The head of the 2 ← 0 band of ¹⁹⁷Au¹²⁷I

For the ¹Σ⁺ state of ¹⁹⁷Au¹²⁷I, let ρ = r/(2.511 Å) > 0 be the scaled bond length and z = 1 − 1/ρ. At rotational quantum number J, in cm⁻¹,

H_J = 0.03464(−d²/dρ² + J(J + 1)/ρ²) + V, V = 299900z² − 522000z³ − 16000z⁴ − 2202000z⁵ + 30000000z⁶.

The constant B = 0.03464 belongs to the reduced mass 77.179 u. V was fitted to CCSD(T)/def2-TZVPP energies from 2.34 to 2.81 Å (rms error 0.6 cm⁻¹ about its unrounded minimum) and made to keep a single well outside that range; the rounded numbers define H_J.

Its eigenvalues are E(v, J), v = 0, 1, …. The R branch has lines R(J) = E(2, J + 1) − E(0, J). Find a J at which they stop rising and turn back, and prove it. All claims are about this model, not about experiment.

Bounds, including derived ones, are rounded outwards (lower ones down, upper ones up). Widths come from the rounded bounds, not all of which are printed.

An uncertified grid solution has rotational constants B₀ = 0.0345914 and B₂ = 0.0343961. With m = J + 1 the lines are then near 404.81 + 0.0689875m − 0.0001953m², highest at J ≈ 175.6. The centrifugal term −4Dm³, with D = 0.03464²/299900 = 4.00×10⁻⁹, moves this to 171.9, and the grid's own lines peak at J = 171. A proof needs opposite signs for

R(171) − R(170) = E(2, 172) − E(2, 171) − E(0, 171) + E(0, 170),
R(172) − R(171) = E(2, 173) − E(2, 172) − E(0, 172) + E(0, 171).

Upper bounds alone decide neither. Sharp lower bounds up to v = 2 need a rough one on v = 3. Sturm's theorem gives V ≥ 224000z² − 1 on z < 1. This Kratzer potential has the exact levels 224000·(1 − g/n²) − 1, with g = 224000/0.03464 = 6466512.70 and n = v + ½ + √(g + (J + ½)²). Hence E(3, 170) ≥ 1612.7 (n = 2552.143355), E(3, 171) ≥ 1624.3 (n = 2552.210449), E(3, 172) ≥ 1636.1 (n = 2552.277933) and E(3, 173) ≥ 1647.9 (n = 2552.345808).

At J = 172, the 3 functions ρ^(2907 + k) exp(−2890ρ), k = 0, 1, 2, have Ritz values θ = 1127.565, 1327.584, 1526.668, rounded up. The residuals (H − θᵢ)φᵢ of the Ritz vectors have the Gram matrix

G ≈ [8.302, −2.203, 0.5808; −2.203, 33.27, −7.652; 0.5808, −7.652, 82.33].

The distances to 1636.1 are d = 508.5, 308.5, 109.4. Lehmann's lower bounds are the eigenvalues of the matrix form of Temple's formula,

θᵢδᵢⱼ − Gᵢⱼ/√(dᵢdⱼ) ≈ [1127.548, 0.006, −0.002; 0.006, 1327.475, 0.042; −0.002, 0.042, 1525.915],

namely E(0, 172) ≥ 1127.548, E(1, 172) ≥ 1327.475 and E(2, 172) ≥ 1525.915.

The table's first two rows take their upper bounds from ρ^2907 to ρ^2909, times exp(−2890ρ), and each later row adds one power at either end. Widths of enclosures are relative to 2B = 0.06928, the spacing of lines near the band's origin. Bounds that are not printed are kept to 7 decimals. Lehmann's times leave out optimizing the Kratzer potential and the exponents.

lower bounds | width of E(0, 172) | width of E(2, 172) | R(171) − R(170) | R(172) − R(171) | time
Kratzer | 21800% | 93600% | [−80, 80] | [−80, 80] | 200 ms
Lehmann, 3 functions | 25% | 1090% | [−0.8, 0.8] | [−0.8, 0.8] | 20 ms
Lehmann, 5 functions | 0.011% | 1070% | [−0.8, 0.8] | [−0.8, 0.8] | 20 ms
Lehmann, 7 functions | 0.00043% | 1.2% | [−0.0008, 0.0010] | [−0.0012, 0.0006] | 30 ms
Lehmann, 9 functions | 0.00014% | 0.0089% | [0.000082, 0.000095] | [−0.000335, −0.000321] | 40 ms
Lehmann, 11 functions | 0.00014% | 0.0010% | [0.0000876, 0.0000893] | [−0.0003282, −0.0003266] | 40 ms
Lehmann, 13 functions | 0.00014% | 0.00014% | [0.0000883, 0.0000887] | [−0.0003276, −0.0003272] | 50 ms

Both signs are first decided with 9 functions. The last row gives

J | E(0, J) | E(2, J + 1) | R(J)
170 | [1103.9835609, 1103.9835610] | [1514.7807369, 1514.7807370] | [410.7971759, 410.7971761]
171 | [1115.7333831, 1115.7333832] | [1526.5306476, 1526.5306477] | [410.7972644, 410.7972646]
172 | [1127.5509646, 1127.5509647] | [1538.3479017, 1538.3479018] | [410.7969370, 410.7969372]

So the R branch of ¹⁹⁷Au¹²⁷I turns back at J = 171, about 5.99 cm⁻¹ above the band's origin. The rigid estimate 175.6 is 5 lines too late, and the corrected one, 171.9, is 1 line too late.

Gaps and ratios use the printed bounds unless stated. Intermediate decimals and uncertified values are each rounded from full precision, but the formula for the lines and both estimates of J use the printed constants.